Contact forces on a line: energy bounds for AABB and AAABB with masses 2 : 3

Particles on a continuous line, at zero total momentum, have H = Σpᵢ²/2mᵢ − Σgᵢⱼ δ(xᵢ − xⱼ), with ħ = 1, masses m_A = 2 and m_B = 3, and couplings g_AA = 0, g_AB = 1 and g_BB = −1. Like particles are bosons. Bound the bottom E of the spectrum of AABB and AAABB, and test its stability.

Bounds given as decimals are rounded outwards (lower ones down, upper ones up), and decimal values of ε down. Percentages come from the printed numbers.

Pairs. If the kinetic energy is shared out as Σaᵢⱼpᵢⱼ², with pᵢⱼ conjugate to xᵢ − xⱼ, each attractive pair contributes at least −g²/4a. With μ the reduced mass, the naive a = 1/[2μ(N − 1)], for N particles, drops the pairs' overall motion, and Hall and Post's a = (mᵢ + mⱼ)/(2μΣm) does not. Their optimized version also mixes spectators' momenta into each pᵢⱼ (particles are numbered alphabetically). Percentages are gaps to the best upper bound, relative to its size.
For AABB, the attractive pairs AB get a = 5/36 and E ≥ 4 × (−9/5) = −36/5 (236%), or a = 5/24 and E ≥ 4 × (−6/5) = −24/5 (124%). With p₁₃ = (p₁ − p₃)/2 − (23/160)p₂ + (1/40)p₄, the shares can be a = 0.3015, rounded down, and E ≥ −3.317 (55%).
For AAABB, the attractive pairs AB get a = 5/48 and E ≥ 6 × (−12/5) = −72/5 (285%), or a = 25/144 and E ≥ 6 × (−36/25) = −216/25 (131%). With p₁₄ = (p₁ − p₄)/2 − (65/362)(p₂ + p₃) − (17/362)p₅, the shares can be a = 0.2705, rounded down, and E ≥ −5.546 (48%).

Orderings. Cut space into the orderings of the particles, and split each contact's g into shares y and y′ for the two orderings that meet there. In one ordering, give the particles numbers u that step up by y from left to right. Completing the squares |∂ᵢΨ + 2mᵢuᵢΨ|², with Σmu shifted to 0, absorbs those shares and leaves the energy ε = −2[Σmu² − (Σmu)²/Σm], so E ≥ min ε. One choice is y = g/2. Another is Barta's, 2mᵢuᵢ = −∂ᵢ ln ψ for ψ = exp(−Σκᵢⱼ|xᵢ − xⱼ|) with κ = μg, and then ε is ψ's local energy. Mirror images are counted together.
For AABB, κ = 0 (AA), 6/5 (AB) and −3/2 (BB).
ordering | ε for y = g/2 | 2mu from ψ | its ε
AABB | −21/20 | −12/5, −12/5, 39/10, 9/10 | −111/20
ABAB | −31/5 | −12/5, 3/2, 0, 9/10 | −39/20
ABBA | −5/4 | −12/5, 3/2, −3/2, 12/5 | −3.630
BAAB | −3 | −9/10, 0, 0, 9/10 | −0.270
Halving is limited by ABAB, where u = (0, 1/2, 1, 3/2) and E ≥ −2[19/2 − 8²/10] = −31/5 (189%). Barta's choice is limited by AABB, and gives E ≥ −111/20 (159%).
For AAABB, κ = 0 (AA), 6/5 (AB) and −3/2 (BB).
ordering | ε for y = g/2 | 2mu from ψ | its ε
AAABB | −9/8 | −12/5, −12/5, −12/5, 51/10, 21/10 | −9.390
AABAB | −25/3 | −12/5, −12/5, 27/10, 0, 21/10 | −4.830
AABBA | −35/24 | −12/5, −12/5, 27/10, −3/10, 12/5 | −111/20
ABAAB | −19/3 | −12/5, 3/10, 0, 0, 21/10 | −2.190
ABABA | −11 | −12/5, 3/10, 0, −3/10, 12/5 | −2.910
BAAAB | −3 | −21/10, 0, 0, 0, 21/10 | −1.470
Halving is limited by ABABA, where u = (0, 1/2, 1, 3/2, 2) and E ≥ −2[35/2 − 12²/12] = −11 (194%). Barta's choice is limited by AAABB, and gives E ≥ −9.390 (151%).

Best shares. Maximizing min ε, with y + y′ ≥ g at each contact, is a convex problem, whose solution is rounded here. The last column compares its multipliers with the orderings' probabilities in the best one-term trial state, each rounded so that they add up to 1. For AABB:
ordering | y | ε | probability
AABB | 0, 0.84, −0.48 | −2.420 | 0.313 / 0.175
ABAB | 0.55, 0.16, 0.29 | −2.463 | 0.330 / 0.408
ABBA | 0.71, −0.5, 0.71 | −2.443 | 0.210 / 0.167
BAAB | 0.45, 0, 0.45 | −2.430 | 0.147 / 0.250
So E ≥ −2.463, and with six decimals in y, E ≥ −2.440 (14%, 0.07 s).
For AAABB:
ordering | y | ε | probability
AAABB | 0, 0, 0.98, −0.5 | −3.948 | 0.152 / 0.084
AABAB | 0, 0.68, 0.02, 0.32 | −3.936 | 0.190 / 0.177
AABBA | 0, 0.85, −0.5, 0.68 | −3.975 | 0.245 / 0.206
ABAAB | 0.43, 0.32, 0, 0.47 | −4.007 | 0.207 / 0.265
ABABA | 0.53, 0.15, 0.15, 0.53 | −3.970 | 0.127 / 0.155
BAAAB | 0.57, 0, 0, 0.57 | −3.899 | 0.079 / 0.113
So E ≥ −4.007, and with six decimals in y, E ≥ −3.963 (6.0%, 0.04 s).

Upper bounds. The state exp(−Σ c × gap between neighbours) is continuous if each rate c depends only on the two groups that the gap separates, and an ordering then has weight Π1/c, as does its mirror image.
For AABB, ψ has c = 12/5 (A|ABB), 9/10 (B|AAB), 24/5 (AA|BB) and 9/10 (AB|AB), and the weighted mean of its unrounded ε gives E ≤ −1.488. Rates (2.2, 1.8, 4.2, 1.8) give −2.063, and a sum of six such terms gives −2.146 (3.1 s).
For AAABB, ψ has c = 12/5 (A|AABB), 21/10 (B|AAAB), 24/5 (AA|ABB), 21/10 (AB|AAB) and 36/5 (BB|AAA), and the weighted mean of its unrounded ε gives E ≤ −3.293. Rates (2.4, 2.8, 4.5, 3, 6.3) give −3.664, and a sum of six such terms gives −3.739 (1.6 s).

Result. The same method bounds the fragments, whose energies are the break-up thresholds. For AABB, −2.440 ≤ E ≤ −2.146. The thresholds obey E(AAB) ≥ −1.253, E(AB) + E(AB) ≥ −1.200, E(ABB) ≥ −1.146 and E(BB) + E(AA) ≥ 0, so AABB is stable by at least 0.89. For AAABB, −3.963 ≤ E ≤ −3.739. The thresholds obey E(AABB) ≥ −2.440, E(AAAB) ≥ −1.939, E(AAB) + E(AB) ≥ −1.853 and E(ABB) + E(AA) ≥ −1.146, and the rest are no lower than the last, so AAABB is stable by at least 1.2.